Extinction rate of a population with one-way infection and death by isolation

Each site of an infinite chain is empty (0) or holds a particle (1). Strings of adjacent sites change as follows:
1 → 0 at rate 1
10 → 11 at rate 0.5
010 → 000 at rate 1
Bound the gap α above the empty state: the supremum of the rates at which the mean particle number decays exponentially from every finite start.

Bounds are rounded outwards (lower ones down, upper ones up). Percentages come from the printed bounds.

Let [w] count the occurrences of a pattern w, with * for any site, and let a prime denote the expected rate of change. Empty sites can be eliminated, as in [10] = [1] − [11]. Then
[1]′ = −1.5[1] + 1.5[11] − [111]
[11]′ = 0.5[1] − 2.5[11] + 0.5[1*1] − 0.5[111]
[1*1]′ = 0.5[11] − 4[1*1] + 1.5[111] + 0.5[1**1] + [1*11] + 0.5[11*1] − 2[1111]
[111]′ = 0.5[11] + 0.5[1*1] − 4[111] + 0.5[1*11] − 0.5[1111]

Lower bounds. These equations need not close. It is enough to find a combination F, at least a multiple of the particle number, with F′ ≤ −γF in every finite configuration; then α ≥ γ.
- F = [1] has F′ = −1.5[1] + 1.5[11] − [111]. On the configurations 1, 11, 101, 111, 1001, 1011, 1101, 1111, −F′/F is 1.50, 0.75, 1.50, 0.83, 1.50, 1.00, 1.00, 0.88. In general −F′ − 0.75F = 0.75[010] + 0.25[111] ≥ 0, so α ≥ 0.75.
- F = 3[1] + 2[11] has F′ = −3.5[1] − 0.5[11] + [1*1] − 4[111]. On the configurations 1, 11, 101, 111, 1001, 1011, 1101, 1111, −F′/F is 1.17, 0.94, 1.00, 1.12, 1.17, 0.91, 0.91, 1.19. In general −F′ − 0.81F = 0.01[1] + [001] + 0.06[010] + 2.94[111] ≥ 0, so α ≥ 0.81.
- F = 12[1] + 10[11] + [1*1] − 5[111] = 12[1] + 6[11] + 4[011] + [101] has F′ = −13[1] − 9[11] − 1.5[1*1] + 4.5[111] + 0.5[1**1] − 1.5[1*11] + 0.5[11*1] + 0.5[1111]. On the configurations 1, 11, 101, 111, 1001, 1011, 1101, 1111, −F′/F is 1.08, 1.03, 1.10, 1.04, 1.06, 1.07, 1.03, 1.04. In general −F′ − 1.01F = 0.08[1] + 0.29[101] + 0.74[111] + 0.5[0001] + 0.3[0010] + [0101] + 0.7[1011] ≥ 0, so α ≥ 1.01.

Upper bounds. Ending the process once its particles span more than 3 sites only speeds the decay. The shapes 1, 11, 101, 111 then have the generator G = [[−2.5,0.5,0,0], [2,−2.5,0,0.5], [4,0,−5,0.5], [0,2,1,−3.5]]. The vector f = (5, 13, 7, 14) has −Gf = (6, 15.5, 8, 16) ≤ 1.20f, so α ≤ 1.20. Widths 2, 4, 6, 9, 12 with f optimized give 1.50, 1.092, 1.0522, 1.04856, 1.04848 (the last in 3 s).

An F with F′ ≥ −γF likewise gives α ≤ γ. Linear programs over the patterns up to each length, verified in integers, give:
length | α ≥ | α ≤ | seconds
1 | 0.750 | 1.50 | 0.2
2 | 0.813 | 1.30 | 0.2
3 | 1.026 | 1.0514 | 0.2
4 | 1.0440 | 1.04851 | 0.2
5 | 1.0467 | 1.04849 | 0.3
6 | 1.04792 | 1.04848 | 0.6
8 | 1.04843 | 1.04848 | 14

So 1.04843 ≤ α ≤ 1.04848, a width of 0.0048% of the upper bound. Counts of single sites reach 72% of the upper bound.